# Onsager's bound, improved by the squares of the random-phase approximation: one C–F σ bond and two lone pairs of difluorocarbene

Difluorocarbene (CF₂, SMILES F[C]F, with its heavy atoms numbered from the left). It lies in the yz plane. Bond lengths in Å: F1–C 1.30. We keep 6 electrons in 6 localized RHF/6-31G* orbitals, and freeze the other 18. Filled in the mean field: 1 = σ(F1–C), 2 = px(F1), 3 = p(F1). Empty: 4 = σ*(F1–C), 5 = outer p(F1), 6 = outer px(F1). Outer orbitals lie beyond the valence shells.

H = Σ h_pq E_pq + ½ Σ (pq|rs) (E_pq E_rs − δ_qr E_ps), where E_pq = a†_p↑ a_q↑ + a†_p↓ a_q↓. It is defined by these rounded integrals, in millihartree, with h_pq = h_qp and (pq|rs) = (qp|rs) = (rs|pq). Any others are zero.
h11 = −5203, h22 = −4529, h33 = −4619, h44 = −3007, h55 = −2336, h66 = −2357, h13 = −3, h14 = −828, h15 = −3, h26 = 904, h34 = 36, h35 = 952, h45 = −23
(11|11) = 981, (11|22) = 761, (11|33) = 774, (11|44) = 727, (11|55) = 634, (11|66) = 636, (22|22) = 836, (22|33) = 783, (22|44) = 575, (22|55) = 651, (22|66) = 710, (33|33) = 900, (33|44) = 577, (33|55) = 733, (33|66) = 674, (44|44) = 657, (44|55) = 500, (44|66) = 502, (55|55) = 645, (55|66) = 588, (66|66) = 647
(12|12) = 82, (13|13) = 79, (14|14) = 174, (15|15) = 22, (16|16) = 22, (23|23) = 42, (24|24) = 26, (25|25) = 18, (26|26) = 158, (34|34) = 26, (35|35) = 170, (36|36) = 19, (45|45) = 23, (46|46) = 24, (56|56) = 29
(11|13) = 1, (11|14) = 149, (11|26) = −171, (11|34) = −7, (11|35) = −182, (11|45) = 4, (22|13) = −1, (22|14) = 175, (22|15) = 1, (22|26) = −202, (22|34) = −8, (22|35) = −193, (22|45) = 4, (33|13) = −2, (33|14) = 195, (33|15) = 2, (33|26) = −196, (33|34) = −9, (33|35) = −233, (33|45) = 6, (44|13) = −1, (44|14) = 25, (44|15) = 1, (44|26) = −110, (44|34) = −3, (44|35) = −115, (44|45) = 2, (55|14) = 141, (55|15) = 1, (55|26) = −144, (55|34) = −6, (55|35) = −163, (55|45) = 3, (66|13) = −1, (66|14) = 141, (66|15) = 1, (66|26) = −155, (66|34) = −6, (66|35) = −155, (66|45) = 3
(12|16) = −19, (12|24) = 27, (12|36) = 1, (12|46) = −38, (12|56) = 1, (13|14) = −2, (13|15) = −21, (13|26) = 2, (13|34) = 34, (13|35) = 2, (13|45) = −37, (14|26) = −99, (14|34) = −4, (14|35) = −105, (14|45) = 3, (15|34) = −20, (15|35) = −1, (15|45) = 13, (16|23) = 1, (16|24) = −21, (16|46) = 13, (23|24) = −1, (23|25) = −11, (23|36) = −12, (23|56) = 29, (24|36) = 1, (24|46) = −14, (25|36) = 18, (25|56) = −4, (26|34) = 3, (26|35) = 128, (26|45) = −2, (34|35) = 4, (34|45) = −16, (35|45) = −3, (36|46) = −1, (36|56) = −5

Proved bounds are rounded outwards, the gaps between them come from the printed numbers, and a number after “at most” is rounded up. Means, estimates and other approximate numbers below are rounded one at a time, so a list of them can miss its exact total in the last digit, and one that shows as zero may just be small. The bounds and gains that are used to compare choices come from unrounded coefficients, so a proof with rounded ones can differ from them. Choices that are combined are tuned again together, so their gains do not simply add.

The aim is to bound the lowest energy E of 6 electrons from below, by writing H as nonnegative operators plus a one-electron operator. Write E12 for E_pq with p = 1 and q = 2, n1 = E11, T12 = E12 + E21 and |A|² = A†A.

## The repulsion as a sum of squares

Measure the densities from their mean-field values: δn1 = n1 − 2, δn2 = n2 − 2, δn3 = n3 − 2, δn4 = n4, δn5 = n5 and δn6 = n6. Let X_pq be δn_p for p = q and T_pq for p < q, and W = ½ Σ (pq|rs) X_pq X_rs, summed over p ≤ q and r ≤ s. Then H − W = Σ h_pq E_pq + J − S. Here J is the mean field's Hartree potential less its Hartree energy, and S = ½ Σ (pr|rq) E_pq is the self-interaction:
J = −14706 + 5032 n1 + 4760 n2 + 4914 n3 + 3758 n4 + 4036 n5 + 4040 n6 − 4 T13 + 1038 T14 + 6 T15 − 1138 T26 − 48 T34 − 1216 T35 + 28 T45
S = 680 n1 + 581 n2 + 618 n3 + 465 n4 + 453.5 n5 + 449.5 n6 − 3 T13 + 130.5 T14 + 3 T15 − 203 T26 − 9.5 T34 − 224.5 T35 + 4.5 T45

Completing the square in each X in turn (a Cholesky factorization) writes W as a sum of squares of Hermitian operators, whose weights are all positive: δn1 491, δn2 123, δn3 77, δn4 59, δn5 20, δn6 13, T12 41, T13 39, T14 32, T15 8.2, T16 8.8, T23 21, T24 2.4, T25 7.6, T26 36, T34 1.9, T35 22, T36 0.40, T45 1.9, T46 1.7, T56 4.0. Dropping W, as Onsager did, leaves
H ≥ −14706 − 851 n1 − 350 n2 − 323 n3 + 286 n4 + 1246.5 n5 + 1233.5 n6 − 4 T13 + 79.5 T14 − 31 T26 − 2.5 T34 − 39.5 T35 + 0.5 T45
A one-electron operator is least when the lowest eigenvectors of its matrix are filled with two electrons each. Its eigenvalues, rounded down, are −856.6, −350.7, −324, 291.5, 1234.1 and 1247.4, so E ≥ −14706 − 2·856.6 − 2·350.7 − 2·324 = −17768.6. Here and below, weights and slacks are shown rounded, but the weights' signs and the bounds on the eigenvalues were checked in exact arithmetic.

## A trial state

H is small enough to diagonalize numerically, so we use the ground state and its energy to choose a short trial state, allowing up to seven configurations and 26 determinants in all. For an upper bound, mix these configurations, where |2↑↑0↓↓⟩ means a†_1↑ a†_1↓ a†_2↑ a†_3↑ a†_5↓ a†_6↓ acting on the vacuum, and so on:
φ1 = |222000⟩
φ2 = |2↑↑0↓↓⟩ − |2↑↓0↑↓⟩ − |2↓↑0↓↑⟩ + |2↓↓0↑↑⟩
φ3 = |022200⟩
φ4 = |↑2↑↓↓0⟩ + |↑2↓↑↓0⟩ − 2|↑2↓↓↑0⟩ − 2|↓2↑↑↓0⟩ + |↓2↑↓↑0⟩ + |↓2↓↑↑0⟩
φ5 = |↑↑2↓0↓⟩ + |↑↓2↑0↓⟩ − 2|↑↓2↓0↑⟩ − 2|↓↑2↑0↓⟩ + |↓↑2↓0↑⟩ + |↓↓2↑0↑⟩
φ6 = |220020⟩
φ7 = |202002⟩
The determinant |222000⟩ has the energy −2·5203 − 2·4529 − 2·4619 + 981 + 836 + 900 + 4·761 + 4·774 + 4·783 − 2·82 − 2·79 − 2·42 = −17119. By the Slater–Condon rules, the lower triangle of ⟨φi|H + 17119|φj⟩ is
φ1: 0
φ2: 476, 14684
φ3: 174, 0, 2754
φ4: 630, 960, 408, 38688
φ5: 594, 1038, 366, 1956, 38604
φ6: 170, 454, 0, 408, 0, 3385
φ7: 158, 454, 0, 0, 366, 0, 3385
Take ψ = 500 φ1 − 14 φ2 − 29 φ3 − 7 φ4 − 6 φ5 − 22 φ6 − 20 φ7. Then ⟨ψ|H + 17119|ψ⟩ = −13544754 and ⟨ψ|ψ⟩ = 253529, so E ≤ −17119 − 13544754/253529 ≤ −17172.4.

## Where the slack is

Dropping W treats every X as if it could stay at zero. But in |222000⟩ a transition density T_ia, from an orbital i to an emptier orbital a, has ⟨T_ia²⟩ = n_i − n_a, so the loss should be near ½ Σ (n_i − n_a)(ia|ia) = 174 + 22 + 22 + 26 + 18 + 158 + 26 + 170 + 19 = 635. The bounds are in fact about 596.2 apart, of which ⟨W⟩ in ψ is 542.4, and 53.8 is the one-electron operator's mean in ψ above its minimum.

## Squares that nearly vanish on the ground state

The de-excitation E_ia gives zero on the mean-field state, so a square built around it wastes little. With a little T_ia added, w E_ia + c T_ia = (w + c) E_ia + c E_ai has the form of an annihilation operator of the random-phase approximation. For any C = Σ c_pq X_pq and w > 0,
|w E_ia + C|²/w = w E_ai E_ia + ½ (T_ia C + C T_ia) + C²/w + ½ [E_ai − E_ia, C].
The two middle terms come out of W. The commutator is a one-electron operator, by [E_pq, E_rs] = δ_qr E_ps − δ_ps E_rq. The first term has to be paid for by the gap between the two orbitals' levels, which are the coefficients of n_i and n_a in the bound on H above. The operator E_ai E_ia is at most 2, and vanishes if a is empty or i is full, so for any split w = u + v with u, v ≥ 0,
2u (2 − n_i) + 2v n_a − w E_ai E_ia ≥ 0.
Subtracting this from H raises level i by 2u and lowers level a by 2v. For an estimate take C = c T_ia alone. It uses up the term ½ K T_ia² of W, where K = (ia|ia), when c + c²/w = K/2, and its commutator c (n_a − n_i) then gains c for each electron that i has more than a. The levels meet when 2w + 2c reaches their gap Δ, which gives c = KΔ/(2K + 2Δ).

| excitation i → a | K | Δ | c | w | estimated gain |
| --- | --- | --- | --- | --- | --- |
| 1 → 4 | 174 | 1137 | 75.5 | 493 | 151 |
| 1 → 5 | 22 | 2097.5 | 11 | 1038 | 22 |
| 1 → 6 | 22 | 2084.5 | 11 | 1031 | 22 |
| 2 → 4 | 26 | 636 | 12.5 | 306 | 25 |
| 2 → 5 | 18 | 1596.5 | 9 | 789 | 18 |
| 2 → 6 | 158 | 1583.5 | 72 | 720 | 144 |
| 3 → 4 | 26 | 609 | 12.5 | 292 | 25 |
| 3 → 5 | 170 | 1569.5 | 76.7 | 708 | 153 |
| 3 → 6 | 19 | 1556.5 | 9.4 | 769 | 19 |

Excitations that share an orbital have to share its distance from the Fermi level, so begin with the best set that share none, leaving out any that gains under a tenth as much as the largest. That is 1 → 4, 2 → 6 and 3 → 5, for an estimated gain of 448. Once T_ia² is used up, W can stay positive only if its other terms with T_ia go too. So each further X_pq enters C with about (ia|pq)/(1 + 2c/w), less whatever any other squares already take of that coupling. Since all the levels have to fit around one Fermi level, we take w and its split into u and v from a numerical optimization of every coefficient, and then tune them to suit this rule for C.

For 1 → 4 take u = 340 and v = 26:
1360 − 680 n1 + 52 n4 − 366 E41E14 ≥ 0
|366 E14 + C14|²/366 ≥ 0, with C14 = 67.5 T14 + 83 δn1 + 99 δn2 + 111 δn3 + δn4 + 81 δn5 + 81 δn6 − T13 − 26 T26 − 2 T34 − 27.9 T35 + 2 T45
½ [E41 − E14, C14] = −67.5 n1 + 67.5 n4 + T13 + 41 T14 − T15 − 0.5 T34

For 2 → 6 take u = 93 and v = 560:
372 − 186 n2 + 1120 n6 − 653 E62E26 ≥ 0
|653 E26 + C26|²/653 ≥ 0, with C26 = 66.3 T26 − 116 δn1 − 139 δn2 − 129 δn3 − 80 δn4 − 96 δn5 − 106 δn6 + T13 − 46.3 T14 + 2 T34 + 51.7 T35 − T45
½ [E62 − E26, C26] = −66.3 n2 + 66.3 n6 − 16.5 T26

For 3 → 5 take u = 49 and v = 590:
196 − 98 n3 + 1180 n5 − 639 E53E35 ≥ 0
|639 E35 + C35|²/639 ≥ 0, with C35 = 70.8 T35 − 124 δn1 − 128 δn2 − 160 δn3 − 84 δn4 − 111 δn5 − 103 δn6 + T13 − 48.7 T14 − T15 + 50.6 T26 + 3 T34 − 2 T45
½ [E53 − E35, C35] = −70.8 n3 + 70.8 n5 + 0.5 T13 + 0.5 T15 + T34 − 24.5 T35 + 1.5 T45

Subtract all these nonnegative operators from H. An exact Cholesky factorization confirms that what remains of W is still a sum of squares. Its terms in the T_ia² are roughly
0.057 T14² + 11 T15² + 11 T16² + 13 T24² + 9.0 T25² + 0.11 T26² + 13 T34² + 0.14 T35² + 9.5 T36²
Dropping it leaves
H ≥ −16634 − 103.5 n1 − 97.7 n2 − 154.2 n3 + 166.5 n4 − 4.3 n5 + 47.2 n6 − 5.5 T13 + 38.5 T14 + 0.5 T15 − 14.5 T26 − 3 T34 − 15 T35 − T45
Its eigenvalues, rounded down, are −156.3, −108.4, −99.2, −2.9, 48.6 and 171.9, so E ≥ −16634 − 2·156.3 − 2·108.4 − 2·99.2 = −17361.8.

The lower bound is at most 189.4 below the upper bound. Evaluating each nonnegative part in ψ shows where that slack lies.

| part | slack |
| --- | --- |
| the bound on E41E14 | 3.2 |
| the square for 1 → 4 | 10.4 |
| the bound on E62E26 | 2.6 |
| the square for 2 → 6 | 4.9 |
| the bound on E53E35 | 3.2 |
| the square for 3 → 5 | 5.4 |
| what remains of W | 137.3 |
| the one-electron part | 22.4 |

## What to add next

- A square for another excitation takes its exchange integral out of W, but competes for the same gaps.
- The bound on E_ai E_ia is loose when both electrons have moved from i to a. Squares of pair operators can put that slack to use. A plain square leaves a loss of K − 2c = K²/(K + Δ), which is roughly twice the pair's true correlation energy, so they should win back about half of that.
- Any sum q of the δn is an integer, so q(q + 1) ≥ 0 and q(q − 1) ≥ 0. Subtracting a multiple of the first spends some of W to lower those orbitals' levels, and of the second to raise them, which can leave more room for u and v.
- A leftover term in T_ia lets the one-electron part mix i and a without paying any repulsion. Centring the squares on another density adds that density's potential, which can cancel the term.

With every coefficient optimized numerically, the inequalities used so far would give about −17358.3. The table has a selection of candidates. Of the other excitations, we try only the five with the largest estimated gains. The last column is how much each candidate would add to that, optimized in the same way (computed, not proved).

| candidate | evidence | gain |
| --- | --- | --- |
| a square for 1 → 5 | what remains of W's T15² term is 22 in ψ, and level 5 is now 99 above level 1 | 16.9 |
| a square for 1 → 6 | what remains of W's T16² term is 22 in ψ, and level 6 is now 151 above level 1 | 16.7 |
| a square for 2 → 4 | what remains of W's T24² term is 26 in ψ, and level 4 is now 264 above level 2 | 23.2 |
| a square for 3 → 4 | what remains of W's T34² term is 26 in ψ, and level 4 is now 321 above level 3 | 23.6 |
| a square for 3 → 6 | what remains of W's T36² term is 19 in ψ, and level 6 is now 201 above level 3 | 15.5 |
| pair squares for 1 → 4 | ½ K²/(K + Δ) ≈ 11.5 | 12.2 |
| pair squares for 2 → 6 | ½ K²/(K + Δ) ≈ 7.2 | 5.7 |
| pair squares for 3 → 5 | ½ K²/(K + Δ) ≈ 8.3 | 6.8 |
| a downward shift of levels 2 and 6 | now at −98 and 47 | 0.0 |
| an upward shift of levels 3 and 5 | now at −154 and −4 | 0.0 |
| new centres | T14 has the coefficient 39, and level 4 is now 270 above level 1 | 23.0 |

Go through the best candidates in order of gain, keeping each that still adds enough to those already kept, up to three now and two more in a second and last round. What counts as enough is set afresh in each round, from its best gain and the distance to the upper bound. Take a square for 3 → 4, a square for 2 → 4 and new centres, for a bound of about −17294.3.

After that the others would add: a square for 1 → 5, 14.1; a square for 1 → 6, 14.2; a square for 3 → 6, 14.7; pair squares for 1 → 4, 8.2; pair squares for 2 → 6, 5.5; pair squares for 3 → 5, 6.3; a downward shift of levels 2 and 6, 0.0; an upward shift of levels 3 and 5, 0.0.

Take a square for 3 → 6 and a square for 1 → 6 as well, for a bound of about −17265.8.

## The improved proof

Start again from Onsager's form of H, with new weights and with operators D in place of the C. The weights are found as before, and the D follow the same rule as the C. With that rule and the rounding, the proof can fall short of the optimized bound.

For 1 → 4 take u = 444 and v = 41:
1776 − 888 n1 + 82 n4 − 485 E41E14 ≥ 0
|485 E14 + D14|²/485 ≥ 0, with D14 = 70.8 T14 + 90 δn1 + 107 δn2 + 120 δn3 + 2 δn4 + 87 δn5 + 87 δn6 − T13 − 34.4 T26 − 2.3 T34 − 35.1 T35 + 2 T45
½ [E41 − E14, D14] = −70.8 n1 + 70.8 n4 + 1.15 T13 + 44 T14 − T15 − 0.5 T34

For 2 → 6 take u = 107 and v = 427:
428 − 214 n2 + 854 n6 − 534 E62E26 ≥ 0
|534 E26 + D26|²/534 ≥ 0, with D26 = 64.2 T26 − 110 δn1 − 133 δn2 − 122 δn3 − 77 δn4 − 91 δn5 − 101 δn6 + T13 − 37.9 T14 + 1.6 T34 + 47.1 T35 − T45
½ [E62 − E26, D26] = −64.2 n2 + 64.2 n6 − 16 T26

For 3 → 5 take u = 64 and v = 529:
256 − 128 n3 + 1058 n5 − 593 E53E35 ≥ 0
|593 E35 + D35|²/593 ≥ 0, with D35 = 69.9 T35 − 121 δn1 − 125 δn2 − 157 δn3 − 82 δn4 − 109 δn5 − 101 δn6 + T13 − 42.9 T14 − T15 + 52.3 T26 + 2.4 T34 − 2 T45
½ [E53 − E35, D35] = −69.9 n3 + 69.9 n5 + 0.5 T13 + 0.5 T15 + T34 − 24 T35 + 1.2 T45

For 3 → 4 take u = 77 and v = 0:
308 − 154 n3 − 77 E43E34 ≥ 0
|77 E34 + D34|²/77 ≥ 0, with D34 = 11.2 T34 − 3 δn1 − 4 δn2 − 5 δn3 − δn4 − 3 δn5 − 3 δn6 + 26 T13 − 0.4 T14 − 15 T15 + 0.2 T26 + 0.3 T35 − 12 T45
½ [E43 − E34, D34] = −11.2 n3 + 11.2 n4 + 0.2 T13 + 13 T14 − 2 T34 + 6 T35 + 0.15 T45

For 2 → 4 take u = 90 and v = 0:
360 − 180 n2 − 90 E42E24 ≥ 0
|90 E24 + D24|²/90 ≥ 0, with D24 = 10.8 T24 + 20 T12 − 9.5 T16 − T23 + 0.5 T36 − 10 T46
½ [E42 − E24, D24] = −10.8 n2 + 10.8 n4 + 10 T14 + 5 T26 − 0.5 T34

For 3 → 6 take u = 35 and v = 19:
140 − 70 n3 + 38 n6 − 54 E63E36 ≥ 0
|54 E36 + D36|²/54 ≥ 0, with D36 = 8.1 T36 + T12 − 9 T23 + 0.3 T24 + 14 T25 − T46 − 4 T56
½ [E63 − E36, D36] = −8.1 n3 + 8.1 n6 − 4.5 T26 + 0.5 T34 + 2 T35

For 1 → 6 take u = 0 and v = 69:
138 n6 − 69 E61E16 ≥ 0
|69 E16 + D16|²/69 ≥ 0, with D16 = 8.8 T16 − 12 T12 + T23 − 7.3 T24 + 9 T46
½ [E61 − E16, D16] = −8.8 n1 + 8.8 n6 − 4.5 T14 − 6 T26

To recentre, replace each X by X − x in the D and in what remains of W, and each E_ia in its square by E_ia − x_ia/2. These squares stay nonnegative, and the commutators don't change. The x are tuned numerically along with the weights, and x_ia tends to have the opposite sign to the leftover coefficient of T_ia:
−0.02 for δn1, −0.02 for δn2, −0.02 for δn3, 0.02 for δn4, 0.02 for δn5, 0.02 for δn6, 0.04 for T13, −0.02 for T14, 0.04 for T35, 0.04 for T45
The old squares minus the new ones is linear in the X, and joins the one-electron part. It is Σ (pq|rs) x_pq (X_rs − ½ x_rs) + ½ Σ w x_ia (T_ia − ½ x_ia). That comes to
124.9699 − 20.44 n1 − 19.98 n2 − 22.52 n3 − 9.46 n4 − 14.92 n5 − 14.6 n6 + 1.8 T13 − 16.73 T14 − 0.36 T15 + 10.3 T26 + 1.14 T34 + 24.22 T35 − 0.86 T45

Subtract all these nonnegative operators from H. An exact Cholesky factorization confirms that what remains of W is still a sum of squares. Its terms in the T_ia² are roughly
0.069 T14² + 8.1 T15² + 0.075 T16² + 0.13 T24² + 5.4 T25² + 0.029 T26² + 0.15 T34² + 0.16 T35² + 0.18 T36²
Dropping it leaves
H ≥ −17849.0301 + 96.16 n1 + 99.02 n2 + 95.68 n3 + 101.74 n4 + 103.68 n5 + 107.8 n6 − 4.05 T13 + 0.27 T14 + 0.14 T15 + 0.8 T26 + 0.14 T34 + 0.72 T35 − 1.71 T45
Its eigenvalues, rounded down, are 91.8, 98.9, 99.9, 100.7, 104.7 and 107.8, so E ≥ −17849.0301 + 2·91.8 + 2·98.9 + 2·99.9 = −17267.8301.

The lower bound is at most 95.5 below the upper bound. Evaluating each nonnegative part in ψ shows where that slack lies.

| part | slack |
| --- | --- |
| the bound on E41E14 | 4.2 |
| the square for 1 → 4 | 7.2 |
| the bound on E62E26 | 2.1 |
| the square for 2 → 6 | 6.6 |
| the bound on E53E35 | 3.0 |
| the square for 3 → 5 | 6.5 |
| the bound on E43E34 | 1.4 |
| the square for 3 → 4 | 9.1 |
| the bound on E42E24 | 1.4 |
| the square for 2 → 4 | 4.6 |
| the bound on E63E36 | 0.9 |
| the square for 3 → 6 | 11.8 |
| the bound on E61E16 | 1.1 |
| the square for 1 → 6 | 3.8 |
| what remains of W | 31.2 |
| the one-electron part | 0.7 |
| rounding of the total and of the rows above | −0.1 |

## Result

So, rounding outwards, −17267.9 ≤ E ≤ −17172.4 is proved for this Hamiltonian. The window is 95.5 millihartree wide, against the 53.4 by which the upper bound lies below the mean-field determinant. Diagonalizing in floating point gives E ≈ −17175.7, which isn't part of the proof.